LiHe⁴⁺ at a bond length of 10, lowest δ state: bounding the mean inverse distance from the nucleus of charge 2 from both sides by a moment bootstrap

An electron moves around two fixed nuclei on the z axis: A, of charge 3, at z = −5, and B, of charge 2, at z = 5. Its distances are a from A and b from B. E is the lowest level with angular momentum 2 about the z axis. In atomic units, without the constant Coulomb energy between A and B,
  H = −∇²/2 + V, with V = −3/a − 2/b.
Take it as known from a trial state that E ≤ −0.695204. The trial state's other means are not bounds, however. The task is to bound the mean inverse distance from the nucleus of charge 2 in the exact state, without a basis set.

Use the prolate spheroidal coordinates λ = (a + b)/10 and μ = (a − b)/10, and let p = λ² − μ², so that λ ≥ 1, −1 ≤ μ ≤ 1 and V = μ/(5p) − λ/p. The lowest state is unique and has no nodes beyond those that its symmetry forces, so it is χ times a function of λ and μ, where χ = (x + iy)². As ∇²χ = 0, ∇²(χf) = χΔf, where Δf = ∇²f + 2∇χ·∇f/χ. Then
  |∇λ|² = (λ² − 1)/(25p), |∇μ|² = (1 − μ²)/(25p), ∇λ·∇μ = 0, Δλ = 6λ/(25p), Δμ = −6μ/(25p).
The quantity to bound is the mean of O = λ/(5p) + μ/(5p). In the trial state, which comes from a large variational calculation, this mean is about 0.0992 (computed).

Let ψ be the lowest state, ⟨X⟩ the mean of X with weight |ψ|², and g = ∇ ln(ψ/χ). For any function f, ⟨f(H − E)⟩ = 0, which after integrating by parts reads
  ⟨f|g|²/2 + f(V − E) − Δf/4⟩ = 0.
For any vector field Y, integrating by parts gives
  ⟨Y·g + div Y/2⟩ = 0,
where div includes the weight |χ|², so that div(h∇v) = ∇h·∇v + hΔv. Here Y and ∇f must stay bounded near the charges, have no jumps, and grow at most like a power, so that no boundary term is left. The bootstrap keeps a few of these identities, forgets that they come from a wave function, and allows any probability distribution of the configuration and of g that satisfies them. The bound is the most extreme mean of any allowed distribution. An identity that this distribution already satisfies can't improve it alone. One that it violates may not either, if other distributions tie with it. To prove a bound, add the identities with multipliers, so that f and Y become sums. Completing the square in g gives
  ⟨f(V − E) − Δf/4 + div Y/2 − |Y|²/(2f)⟩ ≤ 0, provided that f ≥ 0.
As f ≥ 0, this stays true with E raised to −0.695204. Call the function in these brackets U. Then if O + U ≥ C everywhere, ⟨O⟩ ≥ C, and if O − U ≤ C everywhere, ⟨O⟩ ≤ C. “Proved” means that this was verified rigorously for all configurations by Bernstein subdivision. Proved bounds are rounded outwards. Limits are for ε → 0⁺, and a vanishing probability can still add to a mean that is large there. The distributions are rounded, so they meet even the kept identities only to within about 3% of their terms.

Each round scans a list of 26 simple identities for single additions, taking each f with its matching Y. It also looks for groups, by adding all the identities up to some degree and, if they gain, dropping the least useful in turn. It sets aside additions that gain too little, are numerically doubtful, or would bring more than 6 new identities or 14 in all. Of the rest it keeps the one with the largest estimate of ln(old gap/new gap)/(n + 1), even if another has a better bound. Here n is the number of identities added, and the gap is to the trial state's mean of O. Any other additions shown are picked afterwards, and only if their bounds are worse and don't nearly tie. The tests on the distributions also come afterwards, and play no part in the choice.

First the lower bound. Start with (1) and (2):
  (1) f = 1: ⟨|g|²⟩/2 + ⟨μ/p⟩/5 − ⟨λ/p⟩ − E = 0.
  (2) Y = ∇λ: ⟨∇λ·g⟩ + 3⟨λ/p⟩/25 = 0.
These alone give nothing beyond the range of O itself (computed).

Round 1. Some of the candidate identities:
  (3) Y = μ²∇μ: ⟨μ²∇μ·g⟩ + ⟨μ/p⟩/25 − 4⟨μ³/p⟩/25 = 0.
  (4) Y = ∇μ: ⟨∇μ·g⟩ − 3⟨μ/p⟩/25 = 0.
  (5) f = λ: ⟨λ|g|²⟩/2 − 3⟨λ/p⟩/50 − ⟨λ²/p⟩ + ⟨λμ/p⟩/5 − E⟨λ⟩ = 0.
  (6) Y = λ∇λ: ⟨λ∇λ·g⟩ + 7⟨λ²/p⟩/50 − ⟨1/p⟩/50 = 0.
Adding identities to those kept so far would give (computed):
  (3): ⟨O⟩ ≥ 0.046
  (4): ⟨O⟩ ≥ 0.098
  (5) and (6): ⟨O⟩ ≥ 0.068
Keep (4). With f = 0.5 and Y = 2.5∇λ + 2.5∇μ, ⟨O⟩ ≥ 0.0976 is proved.
The allowed distribution with the smallest ⟨O⟩ is about this one (computed), which no wave function has:
  probability 0.65 at λ = 2, μ = −1 (on the axis, 5.0 from A), with g = −5∇λ − 5∇μ
  probability 0.24 at λ = 1, μ = −0.5 (between A and B, 2.5 from A), with g = −5∇λ − 5∇μ
  probability 0.11 at λ = 1, μ = 0 (between A and B, in the midplane), with g = −5∇λ − 5∇μ
  probability 0.42ε at λ = 1, μ = ε − 1 (at A), with g = −5∇λ − 5∇μ

Round 2. Some of the candidate identities, tested on this distribution with E = −0.695204:
  (7) f = μ: ⟨μ|g|²⟩/2 + 3⟨μ/p⟩/50 − ⟨λμ/p⟩ + ⟨μ²/p⟩/5 − E⟨μ⟩ = 0.
    Here the left side is −0.385 − 0.035 + 0.803 + 0.101 − 0.535 ≈ −0.051.
  (8) Y = μ∇λ: ⟨μ∇λ·g⟩ + 3⟨λμ/p⟩/25 = 0.
    Here the left side is 0.130 − 0.096 ≈ 0.034.
  (9) Y = μ∇μ: ⟨μ∇μ·g⟩ + ⟨1/p⟩/50 − 7⟨μ²/p⟩/50 = 0.
    Here the left side is 0.0240 + 0.0171 − 0.0709 ≈ −0.0298.
  (5) as above.
    Here the left side is 0.83 − 0.06 − 1.51 − 0.16 + 1.15 ≈ 0.25.
  (6) as above.
    Here the left side is −0.260 + 0.211 − 0.017 ≈ −0.066.
  (10) Y = λ∇μ: ⟨λ∇μ·g⟩ − 3⟨λμ/p⟩/25 = 0.
    Here the left side is −0.0700 + 0.0964 ≈ 0.0264.
Adding identities to those kept so far would give (computed):
  (5), (6), (7), (8), (9) and (10): ⟨O⟩ ≥ 0.09893
  (7) and (8): no gain (meaning under about 1% of what is left to gain)
  (5) and (6): no gain
  (8): no gain
  (10): no gain
Keep (5), (6), (7), (8), (9) and (10). Leaving one of them out would give, for example (computed):
  (5), (6), (7), (8) and (9) alone: no gain
  (5), (7), (8), (9) and (10) alone: ⟨O⟩ ≥ 0.09769
With f = 0.47842 + 0.3495λ − 0.3929μ and Y = (2.081 + 2.06λ − 2.37μ)∇λ + (1.356 + 2λ − 2.32μ)∇μ, ⟨O⟩ ≥ 0.09891 is proved.
The allowed distribution with the smallest ⟨O⟩ is about this one (computed), which no wave function has:
  probability 0.49 at λ = 1.255, μ = −0.71 (2.7 from A), with g = −5.31∇λ − 4.61∇μ
  probability 0.19 at λ = 1.512, μ = −0.36 (5.8 from A), with g = −5.27∇λ − 4.54∇μ
  probability 0.16 at λ = 1.28, μ = −0.69 (3.0 from A), with g = −5.31∇λ − 4.61∇μ
  probability 0.15 at λ = 1.65, μ = −1 (on the axis, 3.3 from A), with g = −5.42∇λ − 4.82∇μ
  probability 0.01 at λ = 1, μ = −0.92 (between A and B, 0.40 from A), with g = −5.31∇λ − 4.62∇μ
  probability 0.0093ε at λ = 1/ε + 1, μ = 1 (far away, on the axis, on the side of B), with g = −5.89∇λ − 5.72∇μ

Round 3. Some of the candidate identities, tested on this distribution with E = −0.695204:
  (11) Y = μ²∇λ: ⟨μ²∇λ·g⟩ + 3⟨λμ²/p⟩/25 = 0.
    Here the left side is −0.0727 + 0.0707 ≈ −0.0020.
  (3) as above.
    Here the left side is −0.0308 − 0.0239 + 0.0561 ≈ 0.0014.
Adding identities to those kept so far would give (computed):
  (11): ⟨O⟩ ≥ 0.09904
  (3): ⟨O⟩ ≥ 0.09899
Keep (11). With f = 0.48792 + 0.3664λ − 0.3777μ and Y = (2.1327 + 2.16λ − 2.34μ − 0.08μ²)∇λ + (1.503 + 2λ − 2.26μ)∇μ, ⟨O⟩ ≥ 0.099027 is proved.
The allowed distribution with the smallest ⟨O⟩ is about this one (computed), which no wave function has:
  probability 0.431 at λ = 1.49, μ = −0.69 (4.0 from A), with g = −5.35∇λ − 4.67∇μ
  probability 0.31 at λ = 1.308, μ = −0.87 (2.2 from A), with g = −5.35∇λ − 4.7∇μ
  probability 0.17 at λ = 1.336, μ = −0.34 (5.0 from A), with g = −5.25∇λ − 4.47∇μ
  probability 0.089 at λ = 1, μ = −0.67 (between A and B, 1.7 from A), with g = −5.26∇λ − 4.53∇μ
  probability 0.01ε at λ = 1/ε + 1, μ = 1 (far away, on the axis, on the side of B), with g = −5.9∇λ − 5.46∇μ

Round 4. Some of the candidate identities, tested on this distribution with E = −0.695204:
  (12) f = λ²: ⟨λ²|g|²⟩/2 + ⟨1/p⟩/50 − 7⟨λ²/p⟩/50 − ⟨λ³/p⟩ + ⟨λ²μ/p⟩/5 − E⟨λ²⟩ = 0.
    Here the left side tends to +∞.
  (13) Y = λ²∇λ: ⟨λ²∇λ·g⟩ + 4⟨λ³/p⟩/25 − ⟨λ/p⟩/25 = 0.
    Here the left side tends to −∞.
  (14) Y = λμ∇λ: ⟨λμ∇λ·g⟩ + 7⟨λ²μ/p⟩/50 − ⟨μ/p⟩/50 = 0.
    Here the left side is 0.128 − 0.145 + 0.012 ≈ −0.005.
  (3) as above.
    Here the left side is −0.0319 − 0.0238 + 0.0556 ≈ −0.0001.
Adding identities to those kept so far would give (computed):
  (12) and (13): ⟨O⟩ ≥ 0.099101
  (14): no gain
  (3): no gain
Keep (12) and (13). Leaving one of them out would give, for example (computed):
  (12) alone: ⟨O⟩ ≥ 0.099073
With f = 0.70022 + 0.259λ − 0.4878μ + 0.036λ² and Y = (3.1673 + 1.77λ − 2.86μ + 0.16λ² − 0.18μ²)∇λ + (2.356 + 1.7λ − 2.92μ)∇μ, ⟨O⟩ ≥ 0.099095 is proved.

Now the upper bound. Start with (1) and (2).
With f = 1 and Y = 10∇λ, ⟨O⟩ ≤ 1.31 is proved.
The allowed distribution with the largest ⟨O⟩ is about this one (computed), which no wave function has:
  probability 0.57 at λ = 1/ε + 1, μ = 0 (far away, in the midplane), with g = −10∇λ
  probability 0.43 at λ = 2, μ = 1 (on the axis, 5.0 from B), with g = −10∇λ
  probability 6.1ε at λ = 1 + ε, μ = 1 (at B), with g = −10∇λ

Round 1. Some of the candidate identities, tested on this distribution with E = −0.695204:
  (9) as above.
    Here the left side is 0 + 0.064 − 0.447 ≈ −0.383.
  (5) as above.
    Here the left side tends to +∞.
  (6) as above.
    Here the left side tends to −∞.
  (4) as above.
    Here the left side is 0 − 0.383 ≈ −0.383.
  (7) as above.
    Here the left side is 0.86 + 0.19 − 3.34 + 0.64 + 0.30 ≈ −1.35.
  (8) as above.
    Here the left side is −0.172 + 0.400 ≈ 0.228.
Adding identities to those kept so far would give (computed):
  (9): ⟨O⟩ ≤ 0.14
  (5) and (6): no gain
  (4): ⟨O⟩ ≤ 0.95
  (7) and (8): ⟨O⟩ ≤ 1.22
Keep (9). With f = 1 and Y = 5.6∇λ − 5.6μ∇μ, ⟨O⟩ ≤ 0.144 is proved.
The allowed distribution with the largest ⟨O⟩ is about this one (computed), which no wave function has:
  probability 0.83 at λ = 1.302, μ = −0.74 (2.8 from A), with g = −5.6∇λ − 4.14∇μ
  probability 0.17 at λ = 1.296, μ = 0.74 (2.8 from B), with g = −5.6∇λ + 4.14∇μ

Round 2. Some of the candidate identities, tested on this distribution with E = −0.695204:
  (5) as above.
    Here the left side is 0.67 − 0.07 − 1.48 − 0.11 + 0.90 ≈ −0.09.
  (6) as above.
    Here the left side is −0.176 + 0.207 − 0.017 ≈ 0.014.
  (4) as above.
    Here the left side is −0.0429 + 0.0509 ≈ 0.0080.
  (15) Y = μ³∇μ: ⟨μ³∇μ·g⟩ + 3⟨μ²/p⟩/50 − 9⟨μ⁴/p⟩/50 = 0.
    Here the left side is 0.0265 + 0.0287 − 0.0471 ≈ 0.0081.
Adding identities to those kept so far would give (computed):
  (5) and (6): no gain
  (4): ⟨O⟩ ≤ 0.141
  (15): ⟨O⟩ ≤ 0.123
Keep (15). With f = 1.01 and Y = 5.6∇λ + (2.5μ³ − 7.2μ)∇μ, ⟨O⟩ ≤ 0.124 is proved.
The allowed distribution with the largest ⟨O⟩ is about this one (computed), which no wave function has:
  probability 0.816 at λ = 1.307, μ = −0.67 (3.2 from A), with g = −5.54∇λ − 4.03∇μ
  probability 0.11 at λ = 1.307, μ = 0.67 (3.2 from B), with g = −5.54∇λ + 4.03∇μ
  probability 0.074 at λ = 1.3, μ = −1 (on the axis, 1.5 from A), with g = −5.54∇λ − 4.65∇μ

Round 3. Some of the candidate identities, tested on this distribution with E = −0.695204:
  (4) as above.
    Here the left side is −0.0498 + 0.0579 ≈ 0.0081.
  (5) as above.
    Here the left side is 0.65 − 0.07 − 1.44 − 0.13 + 0.91 ≈ −0.08.
  (10) as above.
    Here the left side is −0.0651 + 0.0756 ≈ 0.0105.
  (3) as above.
    Here the left side is −0.0224 − 0.0193 + 0.0441 ≈ 0.0024.
  (7) as above.
    Here the left side is −0.276 − 0.029 + 0.630 + 0.087 − 0.380 ≈ 0.032.
  (8) as above.
    Here the left side is 0.0753 − 0.0756 ≈ −0.0003.
  (12) as above.
    Here the left side is 0.85 + 0.02 − 0.20 − 1.88 − 0.16 + 1.19 ≈ −0.18.
Adding identities to those kept so far would give (computed):
  (7) and (8): no gain
  (10): no gain
  (4): no gain
  (3), (4), (5), (10) and (12): ⟨O⟩ ≤ 0.1011
Keep (3), (4), (5), (10) and (12). Leaving one of them out would give, for example (computed):
  (3), (4), (5) and (10) alone: ⟨O⟩ ≤ 0.1093
  (4), (5), (10) and (12) alone: ⟨O⟩ ≤ 0.1193
With f = 2.5973 − 0.34λ + 0.07λ² and Y = 12.11∇λ + (7.9 − 0.7λ − 8.54μ − 7.6μ² − 3μ³)∇μ, ⟨O⟩ ≤ 0.10117 is proved.
The allowed distribution with the largest ⟨O⟩ is about this one (computed), which no wave function has:
  probability 0.436 at λ = 1.323, μ = −0.48 (4.2 from A), with g = −5.33∇λ − 4.25∇μ
  probability 0.33 at λ = 1.195, μ = −0.82 (1.9 from A), with g = −5.29∇λ − 4.63∇μ
  probability 0.23 at λ = 1.725, μ = −0.85 (4.4 from A), with g = −5.46∇λ − 4.64∇μ
  probability 0.004 at λ = 1.104, μ = 0.69 (2.1 from B), with g = −5.25∇λ + 1.5∇μ

Round 4. Some of the candidate identities, tested on this distribution with E = −0.695204:
  (8) as above.
    Here the left side is 0.0917 − 0.0907 ≈ 0.0010.
  (7) as above.
    Here the left side is −0.345 − 0.035 + 0.756 + 0.087 − 0.468 ≈ −0.005.
  (16) Y = λ²∇μ: ⟨λ²∇μ·g⟩ − 3⟨λ²μ/p⟩/25 = 0.
    Here the left side is −0.119 + 0.121 ≈ 0.002.
  (17) f = λμ: ⟨λμ|g|²⟩/2 + ⟨λμ²/p⟩/5 − ⟨λ²μ/p⟩ − E⟨λμ⟩ = 0.
    Here the left side is −0.48 + 0.11 + 1.01 − 0.65 ≈ −0.01.
  (14) as above.
    Here the left side is 0.132 − 0.141 + 0.012 ≈ 0.003.
  (6) as above.
    Here the left side is −0.184 + 0.201 − 0.017 ≈ 0.000.
Adding identities to those kept so far would give (computed):
  (8): ⟨O⟩ ≤ 0.10107
  (7), (8) and (16): ⟨O⟩ ≤ 0.10053
  (14) and (17): ⟨O⟩ ≤ 0.10095
  (6): no gain
Keep (7), (8) and (16). Leaving one of them out would give, for example (computed):
  (7) and (8) alone: ⟨O⟩ ≤ 0.10094
  (7) and (16) alone: ⟨O⟩ ≤ 0.10079
With f = 2.0541 − 0.242λ + 0.56μ + 0.05λ² and Y = (9.776 + 3μ)∇λ + (7.1 − 1.76λ − 5.43μ + 0.45λ² − 7.5μ² − 2.8μ³)∇μ, ⟨O⟩ ≤ 0.10059 is proved.

Together, 0.099095 ≤ ⟨O⟩ ≤ 0.10059.